# Squares that vanish on the high-spin state: the three half-filled orbitals of VOH⁻, taken as a quartet

VOH⁻. It lies in the xy plane. Bond lengths in Å: O–H 0.96. We keep 3 electrons in 3 localized ROHF/def2-SVP orbitals of the quartet, and freeze the other 30. Half filled in the mean field: 1 = dxz(V), 2 = dxy(V), 3 = dz²(V).

H = Σ h_pq E_pq + ½ Σ (pq|rs) (E_pq E_rs − δ_qr E_ps), where E_pq = a†_p↑ a_q↑ + a†_p↓ a_q↓. It is defined by these rounded integrals, in millihartree, with h_pq = h_qp and (pq|rs) = (qp|rs) = (rs|pq). Any others are zero.
h11 = −1557, h22 = −1544, h33 = −1535, h23 = −3
(11|11) = 728, (11|22) = 675, (11|33) = 683, (22|22) = 736, (22|33) = 661, (33|33) = 718
(12|12) = 28, (13|13) = 20, (23|23) = 32
(11|23) = 2, (22|23) = 2, (33|23) = 1

Proved bounds are rounded outwards. Means, estimates and other approximate numbers below are rounded one at a time, so a list of them can miss its exact total in the last digit, and one that shows as zero may just be small.

The determinant |↑↑↑⟩, with every spin up, is the only one with its spin, so it is an exact eigenstate. Its energy is E₀ = −1557 − 1544 − 1535 + 675 + 683 + 661 − 28 − 20 − 32 = −2697. Is it the lowest state of 3 electrons, and by how much? The aim is to decide that by writing H − E₀ as a sum of squares |A|² = A†A with nothing left over.

Diagonalizing in floating point finds no lower state, so try to prove that there is none.

## Which squares can appear

The squares must add up to zero in this state, so each A must annihilate it. Write E12 for E_pq with p = 1 and q = 2, n1 = E11 and T12 = E12 + E21. The state has no singlet pair to remove and no room to add one, so P_pp = a_p↓ a_p↑ and P_pq = a_q↓ a_p↑ + a_p↓ a_q↑ annihilate it, and so do their adjoints. No electron can move either, so E_pq − δ_pq annihilates it too. Operators that remove a triplet pair don't, so the repulsion of triplet pairs has to be disposed of in some other way. Between the pairs pq and rs it is (pr|qs) − (ps|qr), with the lower triangle
12: 647
13: 2, 663
23: 0, 0, 629

## Cancelling the triplet repulsion

Each electron has two partners, so for any symmetric matrix λ we may subtract λ(1) + λ(2) from the repulsion of every pair if we add 2 λ to h. With three orbitals, λ has just as many elements as the triplet matrix, and cancels it exactly. The diagonal needs λ_pp + λ_qq = (pp|qq) − (pq|pq), and the rest λ_pq = (pq|rr) − (pr|rq), where r is the third orbital:
λ11 = 340.5, λ22 = 306.5, λ33 = 322.5, λ23 = 2

What remains is H − E₀ = Σ M_xy P_x†P_y + f. Between the pairs pq and rs, M is half of (pr|qs) + (ps|qr) for the shifted repulsion:
P11: 47
P22: 28, 123
P33: 20, 32, 73
P12: 0, 0, 0, 28
P13: 0, 0, 0, 0, 20
P23: 0, 0, −1, 0, 0, 32
The one-electron part f vanishes in the high-spin state. With its highest level taken as zero, it is
f = 69 − 55 n2 − 14 n3 + T23

## Paying for the one-electron part

Let N_s = Σ |P_pp|² + ½ Σ_{p<q} |P_pq|² count the singlet pairs. It equals (3.75 − S(S + 1))/2 for total spin S, and so does the same sum for the adjoints. Call the margin of a matrix the largest γ for which its quadratic form is still a sum of squares after subtracting γ N_s. It is the lowest eigenvalue between normalized pairs, which we round down and check exactly. M has the margin 34.5, but f favours pairing the electrons in its lowest eigenvectors, and has to be paid for first.

The squares of the adjoints supply one-electron terms. For different p, q and r,
P_pp P_pp† − P_pp† P_pp = 1 − n_p
P_pq P_pq† − P_pq† P_pq = 2 − n_p − n_q
P_pq P_pp† − P_pp† P_pq = −E_pq
P_rq P_rp† − P_rp† P_rq = −E_pq
So look for a symmetric Q with Σ Q_xy (P_y P_x† − P_x† P_y) = f, up to a multiple of the fixed number of electrons. Then what remains is Σ Q_xy P_y P_x† + Σ (M − Q)_xy P_x†P_y. The simplest solution pays for each level with its own P_pp, and for each hop with the P_pp of the lower of its two orbitals:
Q(P22, P22) = 55, Q(P33, P33) = 14, Q(P22, P23) = −1
Q has the margin −0.1 and M − Q has 27.1, so H − E₀ ≥ 27 N_s.

There are more unknowns than equations, so the other pairs can share the load. A numerical search for the largest total margin reaches about 34.5 (computed, not proved), and its rounded Q is
Q(P11, P11) = 2, Q(P22, P22) = 42, Q(P33, P33) = 1, Q(P23, P23) = 15, Q(P11, P22) = 7, Q(P22, P33) = −1, Q(P33, P23) = −1
Q has the margin 0 and M − Q has 33.7, so H − E₀ ≥ 33.7 N_s.

## Result

So it is proved that the multiplet with S = 3/2 is the only ground state of this Hamiltonian, as Hund's first rule would suggest, with the energy −2697 exactly, and that every other spin lies above it by at least the amount in the table. Only these orbitals take part, and they were optimized for one spin, so this doesn't settle the molecule's own spin.
The last column comes from diagonalizing in floating point, and isn't part of the proof.

| S | N_s | lower bound on its energy minus E₀ | computed |
| --- | --- | --- | --- |
| 1/2 | 1.5 | 50.55 | 69.4 |

# The same method for the three half-filled orbitals of VOH⁻ with its V–O bond stretched to 3.10 Å, taken as a quartet

VOH⁻, with its V–O bond stretched from 1.85 to 3.10 Å. It lies in the xy plane. Bond lengths in Å: O–H 0.96. We keep 3 electrons in 3 localized ROHF/def2-SVP orbitals of the quartet, and freeze the other 30. Half filled in the mean field: 1 = dxz(V), 2 = dxy(V), 3 = d(V).

H = Σ h_pq E_pq + ½ Σ (pq|rs) (E_pq E_rs − δ_qr E_ps), where E_pq = a†_p↑ a_q↑ + a†_p↓ a_q↓. It is defined by these rounded integrals, in millihartree, with h_pq = h_qp and (pq|rs) = (qp|rs) = (rs|pq). Any others are zero.
h11 = −1663, h22 = −1662, h33 = −1659
(11|11) = 745, (11|22) = 689, (11|33) = 691, (22|22) = 750, (22|33) = 687, (33|33) = 747
(12|12) = 29, (13|13) = 28, (23|23) = 30

The determinant |↑↑↑⟩, with every spin up, is the only one with its spin, so it is an exact eigenstate. Its energy is E₀ = −1663 − 1662 − 1659 + 689 + 691 + 687 − 29 − 28 − 30 = −3004. Is it the lowest state of 3 electrons, and by how much? The aim is to decide that by writing H − E₀ as a sum of squares |A|² = A†A with nothing left over.

Diagonalizing in floating point finds no lower state, so try to prove that there is none.

## Which squares can appear

The state has no singlet pair to remove and no room to add one, so P_pp = a_p↓ a_p↑ and P_pq = a_q↓ a_p↑ + a_p↓ a_q↑ annihilate it, and so do their adjoints. Operators that remove a triplet pair don't, so the repulsion of triplet pairs has to be disposed of in some other way. Between the pairs pq and rs it is (pr|qs) − (ps|qr), with the lower triangle
12: 660
13: 0, 663
23: 0, 0, 657

## Cancelling the triplet repulsion

Each electron has two partners, so for any symmetric matrix λ we may subtract λ(1) + λ(2) from the repulsion of every pair if we add 2 λ to h. The diagonal needs λ_pp + λ_qq = (pp|qq) − (pq|pq), and the rest λ_pq = (pq|rr) − (pr|rq), where r is the third orbital:
λ11 = 333, λ22 = 327, λ33 = 330

What remains is H − E₀ = Σ M_xy P_x†P_y + f. Between the pairs pq and rs, M is half of (pr|qs) + (ps|qr) for the shifted repulsion:
P11: 79
P22: 29, 96
P33: 28, 30, 87
P12: 0, 0, 0, 29
P13: 0, 0, 0, 0, 28
P23: 0, 0, 0, 0, 0, 30
The one-electron part f vanishes in the high-spin state. With its highest level taken as zero, it is
f = 13 − 11 n2 − 2 n3

## Paying for the one-electron part

Let N_s = Σ |P_pp|² + ½ Σ_{p<q} |P_pq|² count the singlet pairs. It equals (3.75 − S(S + 1))/2 for total spin S, and so does the same sum for the adjoints. M has the margin 54.2, but f favours pairing the electrons in its lowest eigenvectors, and has to be paid for first.

The simplest solution pays for each level with its own P_pp, and for each hop with the P_pp of the lower of its two orbitals:
Q(P22, P22) = 11, Q(P33, P33) = 2
Q has the margin 0 and M − Q has 52.7, so H − E₀ ≥ 52.7 N_s.

A numerical search for the largest total margin reaches about 54.3 (computed, not proved), and its rounded Q gains only 1.3 over the simplest solution, so we keep the simplest one.

## Result

So it is proved that the multiplet with S = 3/2 is the only ground state of this Hamiltonian, as Hund's first rule would suggest, with the energy −3004 exactly, and that every other spin lies above it by at least the amount in the table. Only these orbitals take part, and they were optimized for one spin, so this doesn't settle the molecule's own spin.
The last column comes from diagonalizing in floating point, and isn't part of the proof.

| S | N_s | lower bound on its energy minus E₀ | computed |
| --- | --- | --- | --- |
| 1/2 | 1.5 | 79.05 | 84.4 |

# The same method for the three half-filled orbitals of VOH⁻ with its V–O bond stretched to 4.55 Å, taken as a quartet

VOH⁻, with its V–O bond stretched from 1.85 to 4.55 Å. It lies in the xy plane. Bond lengths in Å: O–H 0.96. We keep 3 electrons in 3 localized ROHF/def2-SVP orbitals of the quartet, and freeze the other 30. Half filled in the mean field: 1 = dxz(V), 2 = dxy(V), 3 = d(V).

H = Σ h_pq E_pq + ½ Σ (pq|rs) (E_pq E_rs − δ_qr E_ps), where E_pq = a†_p↑ a_q↑ + a†_p↓ a_q↓. It is defined by these rounded integrals, in millihartree, with h_pq = h_qp and (pq|rs) = (qp|rs) = (rs|pq). Any others are zero.
h11 = −1711, h22 = −1711, h33 = −1711
(11|11) = 746, (11|22) = 689, (11|33) = 689, (22|22) = 748, (22|33) = 689, (33|33) = 747
(12|12) = 29, (13|13) = 29, (23|23) = 29

The determinant |↑↑↑⟩, with every spin up, is the only one with its spin, so it is an exact eigenstate. Its energy is E₀ = −1711 − 1711 − 1711 + 689 + 689 + 689 − 29 − 29 − 29 = −3153. Is it the lowest state of 3 electrons, and by how much? The aim is to decide that by writing H − E₀ as a sum of squares |A|² = A†A with nothing left over.

Diagonalizing in floating point finds no lower state, so try to prove that there is none.

## Which squares can appear

The state has no singlet pair to remove and no room to add one, so P_pp = a_p↓ a_p↑ and P_pq = a_q↓ a_p↑ + a_p↓ a_q↑ annihilate it, and so do their adjoints. Operators that remove a triplet pair don't, so the repulsion of triplet pairs has to be disposed of in some other way. Between the pairs pq and rs it is (pr|qs) − (ps|qr), with the lower triangle
12: 660
13: 0, 660
23: 0, 0, 660

## Cancelling the triplet repulsion

Each electron has two partners, so for any symmetric matrix λ we may subtract λ(1) + λ(2) from the repulsion of every pair if we add 2 λ to h. The diagonal needs λ_pp + λ_qq = (pp|qq) − (pq|pq), and the rest λ_pq = (pq|rr) − (pr|rq), where r is the third orbital:
λ11 = 330, λ22 = 330, λ33 = 330

What remains is H − E₀ = Σ M_xy P_x†P_y + f. Between the pairs pq and rs, M is half of (pr|qs) + (ps|qr) for the shifted repulsion:
P11: 86
P22: 29, 88
P33: 29, 29, 87
P12: 0, 0, 0, 29
P13: 0, 0, 0, 0, 29
P23: 0, 0, 0, 0, 0, 29
The one-electron part f vanishes in the high-spin state. With its highest level taken as zero, it is
f = 0

## The margin

Let N_s = Σ |P_pp|² + ½ Σ_{p<q} |P_pq|² count the singlet pairs. It equals (3.75 − S(S + 1))/2 for total spin S, and so does the same sum for the adjoints. M has the margin 57.4.

## Result

So it is proved that the multiplet with S = 3/2 is the only ground state of this Hamiltonian, as Hund's first rule would suggest, with the energy −3153 exactly, and that every other spin lies above it by at least the amount in the table. Only these orbitals take part, and they were optimized for one spin, so this doesn't settle the molecule's own spin.
The last column comes from diagonalizing in floating point, and isn't part of the proof.

| S | N_s | lower bound on its energy minus E₀ | computed |
| --- | --- | --- | --- |
| 1/2 | 1.5 | 86.1 | 86.5 |

# The same method for the three half-filled orbitals of NiNH₂ with its N–H3 and N–H4 bonds stretched to 1.20 Å, taken as a quartet

NiNH₂, with its N–H3 and N–H4 bonds stretched from 1.02 to 1.20 Å. It lies in the yz plane. Bond lengths in Å: Ni–N 1.78. We keep 3 electrons in 3 localized ROHF/def2-SVP orbitals of the quartet, and freeze the other 34. Half filled in the mean field: 1 = sd(Ni), 2 = dxz(Ni), 3 = σ*(Ni–N).

H = Σ h_pq E_pq + ½ Σ (pq|rs) (E_pq E_rs − δ_qr E_ps), where E_pq = a†_p↑ a_q↑ + a†_p↓ a_q↓. It is defined by these rounded integrals, in millihartree, with h_pq = h_qp and (pq|rs) = (qp|rs) = (rs|pq). Any others are zero.
h11 = −1864, h22 = −1979, h33 = −1132, h13 = 328
(11|11) = 852, (11|22) = 849, (11|33) = 440, (22|22) = 1013, (22|33) = 453, (33|33) = 365
(12|12) = 39, (13|13) = 72, (23|23) = 13
(11|13) = −191, (22|13) = −191, (33|13) = −48
(12|23) = −13

The determinant |↑↑↑⟩, with every spin up, is the only one with its spin, so it is an exact eigenstate. Its energy is E₀ = −1864 − 1979 − 1132 + 849 + 440 + 453 − 39 − 72 − 13 = −3357. Is it the lowest state of 3 electrons, and by how much? The aim is to decide that by writing H − E₀ as a sum of squares |A|² = A†A with nothing left over.

Diagonalizing in floating point finds no lower state, so try to prove that there is none.

## Which squares can appear

The state has no singlet pair to remove and no room to add one, so P_pp = a_p↓ a_p↑ and P_pq = a_q↓ a_p↑ + a_p↓ a_q↑ annihilate it, and so do their adjoints. Operators that remove a triplet pair don't, so the repulsion of triplet pairs has to be disposed of in some other way. Between the pairs pq and rs it is (pr|qs) − (ps|qr), with the lower triangle
12: 810
13: 0, 368
23: 178, 0, 440

## Cancelling the triplet repulsion

Each electron has two partners, so for any symmetric matrix λ we may subtract λ(1) + λ(2) from the repulsion of every pair if we add 2 λ to h. The diagonal needs λ_pp + λ_qq = (pp|qq) − (pq|pq), and the rest λ_pq = (pq|rr) − (pr|rq), where r is the third orbital:
λ11 = 369, λ22 = 441, λ33 = −1, λ13 = −178

What remains is H − E₀ = Σ M_xy P_x†P_y + f. Between the pairs pq and rs, M is half of (pr|qs) + (ps|qr) for the shifted repulsion:
P11: 114
P22: 39, 131
P33: 72, 13, 367
P12: 0, 0, 0, 39
P13: −13, −13, 130, 0, 72
P23: 0, 0, 0, −13, 0, 13
The one-electron part f vanishes in the high-spin state. With its highest level taken as zero, it is
f = 66 − 29 n1 − 37 n3 − 28 T13

## Paying for the one-electron part

Let N_s = Σ |P_pp|² + ½ Σ_{p<q} |P_pq|² count the singlet pairs. It equals (3.75 − S(S + 1))/2 for total spin S, and so does the same sum for the adjoints. M has the margin 12.7, but f favours pairing the electrons in its lowest eigenvectors, and has to be paid for first.

The simplest solution pays for each level with its own P_pp, and for each hop with the P_pp of the lower of its two orbitals:
Q(P11, P11) = 29, Q(P33, P33) = 37, Q(P33, P13) = 28
Q has the margin −25.3 and M − Q has 15.2, so H − E₀ ≥ −10.1 N_s.

A numerical search for the largest total margin reaches about 10.1 (computed, not proved), and its rounded Q is
Q(P11, P11) = 41, Q(P22, P22) = 17, Q(P33, P33) = 69, Q(P12, P12) = 20, Q(P13, P13) = 5, Q(P11, P22) = 8, Q(P11, P33) = 53, Q(P11, P13) = 13, Q(P22, P33) = 5, Q(P33, P13) = 18, Q(P12, P23) = −3
Q has the margin −0.9 and M − Q has 10.3, so H − E₀ ≥ 9.4 N_s.

## Result

So it is proved that the multiplet with S = 3/2 is the only ground state of this Hamiltonian, as Hund's first rule would suggest, with the energy −3357 exactly, and that every other spin lies above it by at least the amount in the table. Only these orbitals take part, and they were optimized for one spin, so this doesn't settle the molecule's own spin.
The last column comes from diagonalizing in floating point, and isn't part of the proof.

| S | N_s | lower bound on its energy minus E₀ | computed |
| --- | --- | --- | --- |
| 1/2 | 1.5 | 14.1 | 17.4 |